The mixture A₁₀B₅ in a three-dimensional trap, with Gaussian forces

Ten bosons A of mass 2 and five bosons B of mass 3 move in ℝ³, each with p²/2m + ½mx² (ħ = ω = 1). A pair at distance r has V = 0.2 exp(−r²) for AA, V = −0.2 exp(−r²) for AB and V = −0.2 exp(−r²) for BB. E is the ground-state energy.

Bounds, including those on the pairs' levels, are rounded outwards (lower ones down, upper ones up). The gap and percentages come from the printed numbers.

The total mass is 20 + 15 = 35. Post's identity makes H − 3/2 a sum of pair terms ½wp² + ½kr² + V, with k = mm′/35 and w = (m + m′)²/(35mm′). Bazley's projection certifies their levels.
pair | number | k | w | √(wk) | first order | level ≥
AA | 45 | 4/35 | 4/35 | 0.11429 | 0.1714 + 0.0707 | 0.2325
AB | 50 | 6/35 | 5/42 | 0.14286 | 0.2143 − 0.0806 | 0.1258
BB | 10 | 9/35 | 4/35 | 0.1714 | 0.2571 − 0.0930 | 0.1577
So E ≥ 1.5 + 45 × 0.2325 + 50 × 0.1258 + 10 × 0.1577 = 19.8295.

The internal kinetic energy of A₁₀ and B₅ can be reshared, since any normalized mix of pᵢ − P/N, pⱼ − P′/N′ and two species' relative momentum is conjugate to r, with P and P′ their total momenta. A share s from N bosons of total mass M gives like pairs w = 4s/M, and n unlike pairs √w = Σ√(s(N − 1)²/Mn) + √((M + M′)²/35MM′n). A gives 0.28 (was 4/7) to AA and 0.72 (was 3/7) to AB; B gives 0.58 (was 4/7) to AB and 0.42 (was 3/7) to BB (0.27 s to optimize).
pair | w, rounded down | √(wk) | first order | level ≥
AA | 0.28 × 1/5 ≥ 0.056000 | 0.08000 | 0.1200 + 0.0902 | 0.1951
AB | [√(0.72 × 81/1000) + √(0.58 × 8/375) + √(7/3000)]² ≥ 0.16082 | 0.16604 | 0.2491 − 0.0724 | 0.1699
BB | 0.42 × 4/15 ≥ 0.11200 | 0.1697 | 0.2546 − 0.0935 | 0.1545
Now E ≥ 1.5 + 45 × 0.1951 + 50 × 0.1699 + 10 × 0.1545 = 20.3195.

From above take exp(−½Σar²), with a = 0.083 for AA, 0.21 for AB and 0.32 for BB. A pair has ⟨r²⟩ = (3/2)R and ⟨exp(−r²)⟩ = (1 + R)^(−3/2), where R is its resistance in a network of conductances a. Modes within A have stiffness 10 × 0.083 + 5 × 0.21 = 1.88 and within B have stiffness 10 × 0.21 + 5 × 0.32 = 3.7. Energies are rounded up.
pair | R | (3/4)a(1/m + 1/m′) | (3/4)kR | ⟨V⟩ | all such pairs
AA | 2/1.88 ≈ 1.0638 | 0.06225 | 0.09119 | 0.06746 | 9.94050
AB | (9/10)/1.88 + (4/5)/3.7 + 1/10.50 ≈ 0.7902 | 0.13125 | 0.10160 | −0.08349 | 7.46800
BB | 2/3.7 ≈ 0.54054 | 0.16000 | 0.10425 | −0.10459 | 1.59660
With the centre of mass, E ≤ 20.5051.

So 20.3195 ≤ E ≤ 20.5051. The gap 0.1856 is 2.2% of the trial state's Σ|⟨V⟩| = 8.26, and resharing closed 73% of Post's. Gaussians of the unrounded widths overshoot the reshared levels by totals of 0.1364 for AA, 0.0426 for AB and 0.0056 for BB, leaving 0.0010 for the trial state's extra kinetic energy and rounding. Attraction wins, as E is below the free 22.5.

Changing only AB gives:
V for AB | A's share to AB | Post | reshared | upper
0.2 exp(−r²) | 0.43 | 27.869 | 28.002 | 28.196
−0.1 exp(−r²) | 0.65 | 22.139 | 22.412 | 22.560
−0.4 exp(−r²) | 0.81 | 14.709 | 15.831 | 16.116